Weighted clusters for the spin-1/2 Heisenberg model on the breathing pyrochlore lattice, J = (1, 0.3)

Spins 1/2 sit on the infinite breathing pyrochlore lattice. Its 3D cell has four sites (A1 to A4), and A2(0,0,1) is A2 shifted by (0,0,1) cells. Each cell's twelve bonds form two symmetry classes:
class 1, J₁ = 1: A1–A2, A1–A3, A1–A4, A2–A3, A2–A4, A3–A4 (making tetrahedra)
class 2, J₂ = 0.3: A1–A2(0,0,1), A1–A3(0,−1,0), A1–A4(−1,0,0), A2–A3(0,−1,−1), A2–A4(−1,0,−1), A3–A4(−1,1,0) (making tetrahedra)
H = Σ J Sᵢ·Sⱼ counts each bond once, with ħ = 1. Bound the ground-state energy per site, e.

Bounds are rounded outwards (lower ones down, upper ones up), and a tiny safety margin can shift even round values. Gaps and percentages come from the printed numbers.

Let c₁, c₂ be the means of ⟨S·S⟩ over each class. Then e = 1.5 c₁ + 0.45 c₂. Adding angular momenta shows 3c₂ ≥ −3/4 on a triangle (A1, A2(0,0,1), A4(−1,0,0)) and 3c₁ ≥ −3/4 on a triangle (A1, A2, A4). Multiplying by 0.15 and 0.5 and summing gives e ≥ −0.4875.

Any state bounds e from above. These repeat a unit along the given cell vectors, perhaps with commuting or disjoint gates on top, so that interval arithmetic can evaluate them on the infinite lattice.
optimized unit | repeated by | e ≤
four unentangled spins | (1,0,0) (0,1,0) (0,0,1) | −0.1625 + 10⁻⁶
four spins with 12 commuting gates exp(−iθSᶻSᶻ), one a bond, in local axes | (1,0,0) (0,1,0) (0,0,1) | −0.375 + 10⁻⁶
one 16-site cluster | (1,1,1) (1,−1,1) (1,−1,−1) | −0.3786
one 16-site cluster joined by four 4-site gates | (1,1,1) (1,−1,1) (1,−1,−1) | −0.3786

For Anderson's cluster bound, spread one cell's total couplings, 6 for c₁ and 1.8 for c₂, over the matching terms in a cluster, to make an operator W. Averaged over its symmetry copies, ⟨W⟩ = 4e in the ground state, so e ≥ λ/4 for its lowest eigenvalue λ. The weights can be tuned, and other terms added with weights that cancel over equivalent places, since neither changes that average. These are six of 46 clusters tried with tuned weights, each the best trade-off of bound and simplicity in its size range, except III, picked as a weaker contrast:
I, a class-1 triangle with two of its ten neighbours: A1, A2, A4, A1(0,0,−1), A4(−1,0,−1)
II, A1 with its six neighbours: A1, A2, A3, A4, A2(0,0,1), A3(0,−1,0), A4(−1,0,0)
III, a class-1 bond with four of its eight neighbours and two further sites: A1, A2, A3, A4, A1(0,0,−1), A2(0,0,1), A3(1,−1,0), A4(−1,1,0)
IV, a class-2 bond with its eight neighbours: A1, A2(0,0,1), A3(0,−1,0), A4(−1,0,0), A2, A1(0,0,1), A3, A4, A3(0,0,1), A4(0,0,1)
V, A1 with three of its six neighbours and nine further sites: A1, A2, A3, A4, A1(1,0,0), A1(0,1,0), A1(0,0,−1), A2(1,0,1), A2(0,1,1), A3(1,−1,0), A3(0,−1,−1), A4(−1,1,0), A4(−1,0,−1)
VI, a class-2 bond with its eight neighbours and six further sites: A1, A2(0,0,1), A3(0,−1,0), A4(−1,0,0), A2, A1(0,0,1), A1(0,0,−1), A2(0,0,2), A3, A4, A3(0,0,1), A4(0,0,1), A3(0,−1,1), A3(0,−1,−1), A4(−1,0,1), A4(−1,0,−1)

The table has certified lower bounds on e, with the number of free weights in brackets. The gap is from a row's best bound to the best trial state's energy, relative to that energy's magnitude, 0.3786.
cluster | sites | bonds by class | equal weights | tuned weights | added pair terms | added four-site terms | gap | seconds
I | 5 | 3+3 | −0.4876 | −0.4876 (2) | none free | none free | 29% | <0.1
II | 7 | 6+6 | −0.4362 | −0.4020 (2) | none free | none free | 6.2% | <0.1
III | 8 | 6+4 | −0.5073 | −0.5073 (1) | none free | −0.5073 (2) | 34% | 0.2
IV | 10 | 12+6 | −0.4362 | −0.4017 (5) | −0.4017 (8) | −0.4015 (43) | 6.0% | 0.7
V | 13 | 6+18 | −0.4346 | −0.4005 (4) | −0.4004 (9) | −0.4003 (144) | 5.7% | 45
VI | 16 | 12+18 | −0.4341 | −0.3993 (9) | −0.3990 (19) | not run | 5.4% | 39
On VI, tuned weights close 63% of the gap from −0.4341 and added pair terms 0.54%. The 7 sites of II beat the 8 of III by 0.1053.

Number the sites of II from 1 to 7. Each row's terms share its weight evenly.
for | terms | equal weight | mean in a ground state of that W | tuned weight
c₁ | 1–2, 1–3, 1–4 | 3 | −0.243 | 4.356
c₁ | 2–3, 2–4, 3–4 | 3 | −0.250 | 1.644
c₂ | 1–5, 1–6, 1–7 | 0.9 | −0.046 | 1.526
c₂ | 5–6, 5–7, 6–7 | 0.9 | −0.250 | 0.274
Equal weights let c₂ be −0.250 on 5–6 but −0.046 on the equivalent 1–5. Tuning gives these two terms the weights 0.091 and 0.51, and both means become −0.104 in a mixture of the tuned W's lowest states. For total Sᶻ = 1/2, 3/2, 5/2, 7/2, W's lowest levels are −1.6081, −1.6081, −1.6081, 1.9500. With these rounded weights, interval Cholesky factorization proves W ≥ −1.6081, so e ≥ −0.4021. The table's −0.4020 comes from a separate certificate, with the weights tuned to seven decimals.

The best lower bound is the table's entry for VI with added pair terms, whose certificate isn't printed. So −0.3990 ≤ e ≤ −0.3786, which is 0.2161 to 0.2365 below the unentangled state's −0.1625. Diagonalizing 20 sites with periods (1,0,2) (1,−1,−1) (0,2,1) gives an uncertified −0.3922.
uncertified mean | optimum of cluster VI | best trial state | difference × coefficient in e
c₁ | −0.2375 | −0.2471 | −0.0144
c₂ | −0.0950 | −0.0180 | 0.0347
The last column adds up to 0.0203, which differs from cluster VI's gap of 0.0204 owing to rounding.

Retuning cluster V, without added terms, at other values of J₂ gives these bounds, beside its uncertified means:
J₂ | e ≥ | c₁ | c₂
−0.3 | −0.4070 | −0.23 | 0.13
−0.1 | −0.3787 | −0.25 | 0.05
0.1 | −0.3783 | −0.25 | −0.04
0.5 | −0.4363 | −0.22 | −0.14
0.7 | −0.4811 | −0.21 | −0.16
1.1 | −0.5890 | −0.18 | −0.19
Used as a trial state at another J₂, the original ground state has energy e + (1.5 c₂)(J₂ − 0.3), which can't be below that row's bound. Since e ≤ −0.3786, J₂ = 0.7 gives c₂ ≥ (−0.4811 + 0.3786)/0.6 ≥ −0.171 and J₂ = 0.1 gives c₂ ≤ (−0.3783 + 0.3786)/(−0.3) ≤ −0.001.